Local energies for the quantum dimer model on a graph of twelve sites and 15 bonds

The bonds ⟨ij⟩ are 1–2, 1–3, 2–4, 3–4, 3–5, 3–6, 4–7, 5–8, 6–7, 6–8, 6–9, 7–10, 9–10, 10–11, 11–12. The states are the coverings of all sites by disjoint bonds. Each way of re-pairing two dimers has amplitude −t, and adds v to the energy of the covering that allows it. Enclose the lowest eigenvalue E₀ for
  (a) t = 1; v = 3
  (b) t = 2; v = −3
  (c) t = 1; v = −3

Bounds are rounded outwards (lower ones down, upper ones up). Percentages come from the rounded numbers as printed.

(a) No off-diagonal element is positive, so by Perron–Frobenius some ground state is nonnegative and has every symmetry. The amplitudes are ψ₁ on [1–2 3–4 5–8 6–7 9–10 11–12], ψ₂ on [1–2 3–4 5–8 6–9 7–10 11–12], ψ₃ on [1–2 3–5 4–7 6–8 9–10 11–12], ψ₄ on [1–2 3–6 4–7 5–8 9–10 11–12], ψ₅ on [1–3 2–4 5–8 6–7 9–10 11–12], ψ₆ on [1–3 2–4 5–8 6–9 7–10 11–12]. On the amplitudes, H acts as
  (Hψ)₁ = 9ψ₁ − ψ₂ − ψ₄ − ψ₅
  (Hψ)₂ = −ψ₁ + 6ψ₂ − ψ₆
  (Hψ)₃ = 3ψ₃ − ψ₄
  (Hψ)₄ = −ψ₁ − ψ₃ + 6ψ₄
  (Hψ)₅ = −ψ₁ + 6ψ₅ − ψ₆
  (Hψ)₆ = −ψ₂ − ψ₅ + 6ψ₆
The row sums are 6, 4, 2, 4, 4, 4, so E₀ ≥ 2 (Gershgorin).

For any positive ψ, the lowest level is a weighted average of the entry-by-entry ratios Hψ/ψ, as the overlap of ψ with that nonnegative ground state shows. So the least ratio is a lower bound (Barta), while ⟨H⟩ is an upper bound. ψ = (1, 1, 5, 2, 1, 1) gives Hψ = (5, 4, 13, 6, 4, 4), with ratios 5, 4, 2.6, 3, 4, 4. The least gives E₀ ≥ 13/5 = 2.6, and ⟨H⟩ = (5 + 4 + 65 + 12 + 4 + 4)/(1 + 1 + 25 + 4 + 1 + 1) = 94/33 ≤ 2.8485.

ψ = (1, 1, 9, 3, 1, 1) gives Hψ = (4, 4, 24, 8, 4, 4), with ratios of about 4, 4, 2.67, 2.67, 4, 4. The least gives E₀ ≥ 8/3 ≥ 2.6666, and ⟨H⟩ = (4 + 4 + 216 + 24 + 4 + 4)/(1 + 1 + 81 + 9 + 1 + 1) = 128/47 ≤ 2.7235.

ψ = (5, 3, 78, 25, 3, 2) gives Hψ = (14, 11, 209, 67, 11, 6), with ratios of about 2.8, 3.67, 2.68, 2.68, 3.67, 3. The least gives E₀ ≥ 209/78 ≥ 2.6794, and ⟨H⟩ = (70 + 33 + 16302 + 1675 + 33 + 12)/(25 + 9 + 6084 + 625 + 9 + 4) ≤ 2.6829.

Hence 2.6794 ≤ E₀ ≤ 2.6829, a gap of 1.1% of the trial energy's depth below the best unsymmetrized configuration (at 3). Numerically (uncertified) E₀ ≈ 2.68147, so the lower bound has 59% of the slack.

(b) Now
  (Hψ)₁ = −9ψ₁ − 2ψ₂ − 2ψ₄ − 2ψ₅
  (Hψ)₂ = −2ψ₁ − 6ψ₂ − 2ψ₆
  (Hψ)₃ = −3ψ₃ − 2ψ₄
  (Hψ)₄ = −2ψ₁ − 2ψ₃ − 6ψ₄
  (Hψ)₅ = −2ψ₁ − 6ψ₅ − 2ψ₆
  (Hψ)₆ = −2ψ₂ − 2ψ₅ − 6ψ₆
The row sums are −15, −10, −5, −10, −10, −10, so E₀ ≥ −15.

ψ = (2, 1, 1, 1, 1, 1) gives Hψ = (−24, −12, −5, −12, −12, −10), with ratios −12, −12, −5, −12, −12, −10. The least gives E₀ ≥ −12, and ⟨H⟩ = (−48 − 12 − 5 − 12 − 12 − 10)/(4 + 1 + 1 + 1 + 1 + 1) = −11.

ψ = (15, 7, 2, 6, 7, 5) gives Hψ = (−175, −82, −18, −70, −82, −58), with ratios of about −11.67, −11.71, −9, −11.67, −11.71, −11.6. The least gives E₀ ≥ −82/7 ≥ −11.7143, and ⟨H⟩ = (−2625 − 574 − 36 − 420 − 574 − 290)/(225 + 49 + 4 + 36 + 49 + 25) = −4519/388 ≤ −11.6469.

ψ = (51, 24, 5, 20, 24, 17) gives Hψ = (−595, −280, −55, −232, −280, −198), with ratios of about −11.67, −11.67, −11, −11.6, −11.67, −11.65. The least gives E₀ ≥ −35/3 ≥ −11.6667, and ⟨H⟩ = (−30345 − 6720 − 275 − 4640 − 6720 − 3366)/(2601 + 576 + 25 + 400 + 576 + 289) ≤ −11.6556.

Hence −11.6667 ≤ E₀ ≤ −11.6556, a gap of 0.42% of the trial energy's depth below the best unsymmetrized configuration (at −9). Numerically E₀ ≈ −11.6561, so the lower bound has 95% of the slack.

(c) Now
  (Hψ)₁ = −9ψ₁ − ψ₂ − ψ₄ − ψ₅
  (Hψ)₂ = −ψ₁ − 6ψ₂ − ψ₆
  (Hψ)₃ = −3ψ₃ − ψ₄
  (Hψ)₄ = −ψ₁ − ψ₃ − 6ψ₄
  (Hψ)₅ = −ψ₁ − 6ψ₅ − ψ₆
  (Hψ)₆ = −ψ₂ − ψ₅ − 6ψ₆
The row sums are −12, −8, −4, −8, −8, −8, so E₀ ≥ −12.

ψ = (3, 1, 1, 1, 1, 1) gives Hψ = (−30, −10, −4, −10, −10, −8), with ratios −10, −10, −4, −10, −10, −8. The least gives E₀ ≥ −10, and ⟨H⟩ = (−90 − 10 − 4 − 10 − 10 − 8)/(9 + 1 + 1 + 1 + 1 + 1) = −66/7 ≤ −9.4285.

ψ = (16, 5, 1, 5, 5, 3) gives Hψ = (−159, −49, −8, −47, −49, −28), with ratios of about −9.94, −9.8, −8, −9.4, −9.8, −9.33. The least gives E₀ ≥ −159/16 = −9.9375, and ⟨H⟩ = (−2544 − 245 − 8 − 235 − 245 − 84)/(256 + 25 + 1 + 25 + 25 + 9) = −3361/341 ≤ −9.8563.

ψ = (77, 23, 4, 21, 23, 12) gives Hψ = (−760, −227, −33, −207, −227, −118), with ratios of about −9.87, −9.87, −8.25, −9.86, −9.87, −9.83. The least gives E₀ ≥ −760/77 ≥ −9.8702, and ⟨H⟩ = (−58520 − 5221 − 132 − 4347 − 5221 − 1416)/(5929 + 529 + 16 + 441 + 529 + 144) ≤ −9.8651.

Hence −9.8702 ≤ E₀ ≤ −9.8651, a gap of 0.59% of the trial energy's depth below the best unsymmetrized configuration (at −9). Numerically E₀ ≈ −9.86603, so the lower bound has 82% of the slack.